The transverse-field Ising model on a ring of 14 with third-neighbour bonds, at Γ = 1

With Pauli matrices on 14 sites, H = C − Γ Σ Xᵢ and C = Σ J ZᵢZⱼ over 28 bonds:
J = 1 on the path 1–2–…–14, 1–4, 1–12, 1–14, 2–5, 2–13, 3–6, 3–14, 4–7, 5–8, 6–9, 7–10, 8–11, 9–12, 10–13, 11–14
Bound the lowest energy E₀.

Bounds are rounded outwards (lower ones down, upper ones up), and the values g(b) are rounded down before they are summed. Errors come from the printed bounds.

C is least, −28, in 2 configurations, such as {1,3,5,7,9,11,13} down. So −28 − 14×1 = −42 ≤ E₀ ≤ −28. Give each site half of its bonds' energy, of size at most ½Σ|J|. Xᵢ anticommutes with that, so E₀ ≥ −14×√(1² + 2²) ≥ −31.305.

No off-diagonal element is positive, so E₀ ≥ min Hψ/ψ over configurations, for any ψ > 0 (Barta). Take ψ = r^(C/2) with r = 0.697. If flipping site i raises C by 2bᵢ, then Hψ/ψ = Σ g(bᵢ) with g(b) = −b/2 − 0.697ᵇ, which is at least −2.237 at b = 4, −1.486 at 2, −1 at 0, −1.059 at −2, −2.238 at −4. The worst configuration at each value of C:
C | configurations | down spins of the worst | Hψ/ψ
−28 | 2 | {1,3,5,7,9,11,13} | 14g(4) ≥ −31.318
−20 | 28 | {1,3,5,7,9,11} | 9g(4) + 4g(2) + g(−4) ≥ −28.315
−16 | 56 | {1,2,3,5,7,9,11} | 6g(4) + 6g(2) + 2g(−2) ≥ −24.456
−12 | 420 | {1,3,5,7,9} | 7g(4) + 2g(2) + 3g(0) + 2g(−4) ≥ −26.107
−8 | 1288 | {1,2,3,5,7,9} | 4g(4) + 4g(2) + 3g(0) + 2g(−2) + g(−4) ≥ −22.248
−4 | 3710 | {1,3,5,7} | 5g(4) + 2g(2) + 2g(0) + 2g(−2) + 3g(−4) ≥ −24.989
0 | 5376 | {1,2,3,5,7} | 2g(4) + 4g(2) + 2g(0) + 4g(−2) + 2g(−4) ≥ −21.13
4 | 3710 | {1,3,5} | 3g(4) + 2g(2) + 2g(0) + 2g(−2) + 5g(−4) ≥ −24.991
8 | 1288 | {1,3,6} | g(4) + 2g(2) + 3g(0) + 4g(−2) + 4g(−4) ≥ −21.397
12 | 420 | {1,3} | 2g(4) + 3g(0) + 2g(−2) + 7g(−4) ≥ −25.258
16 | 56 | {1,2} | 2g(2) + 6g(−2) + 6g(−4) ≥ −22.754
20 | 28 | {1} | g(4) + 4g(−2) + 9g(−4) ≥ −26.615
28 | 2 | {} | 14g(−4) ≥ −31.332
So Barta's bound is E₀ ≥ −31.332.

The eigenvector certifies −29.75928 ≤ E₀ ≤ −29.75927. It has mean X ≈ 0.25, and weight ≈ 0.80 on the 2 minima of C. Optimized Barta and Rayleigh bounds, with sizes counted after symmetry, and errors from that upper end relative to the 1.75927 that it gains below −28:
  log ψ ∝ C (1 parameter): −31.305 (88%) and −29.504 (15%)
  a weight per bond (2 parameters): −31.305 (88%) and −29.509 (14%)
  + ZᵢZⱼ at distance 2 (5 parameters): −29.905 (8.3%) and −29.699 (3.4%)
  + all ZᵢZⱼ (7 parameters): −29.866 (6.1%) and −29.715 (2.5%)
  + any function of each bᵢ (9 parameters, 0.1 s): −29.771 (0.67%) and −29.7540 (0.30%)
Minimizing ⟨H⟩ subject only to ⟨O†O⟩ ≥ 0 needs no enumeration. It gives −29.966 (12%; 22 moments) with O spanned by 1 and single Paulis, −29.966 (12%; 50 moments) with bond ZZ too and −29.7663 (0.40%; 346 moments, 1 s) with all bond strings.

The two simple lower bounds at other fields, each retuned:
Γ | anticommutation ≥ | r | Barta ≥ | E₀ ≤
0.25 | −28.22 | 0.5 | −28.22 | −28.10
3 | −50.48 | 0.8553 | −50.49 | −45.09
10 | −142.78 | 0.9516 | −142.81 | −140.71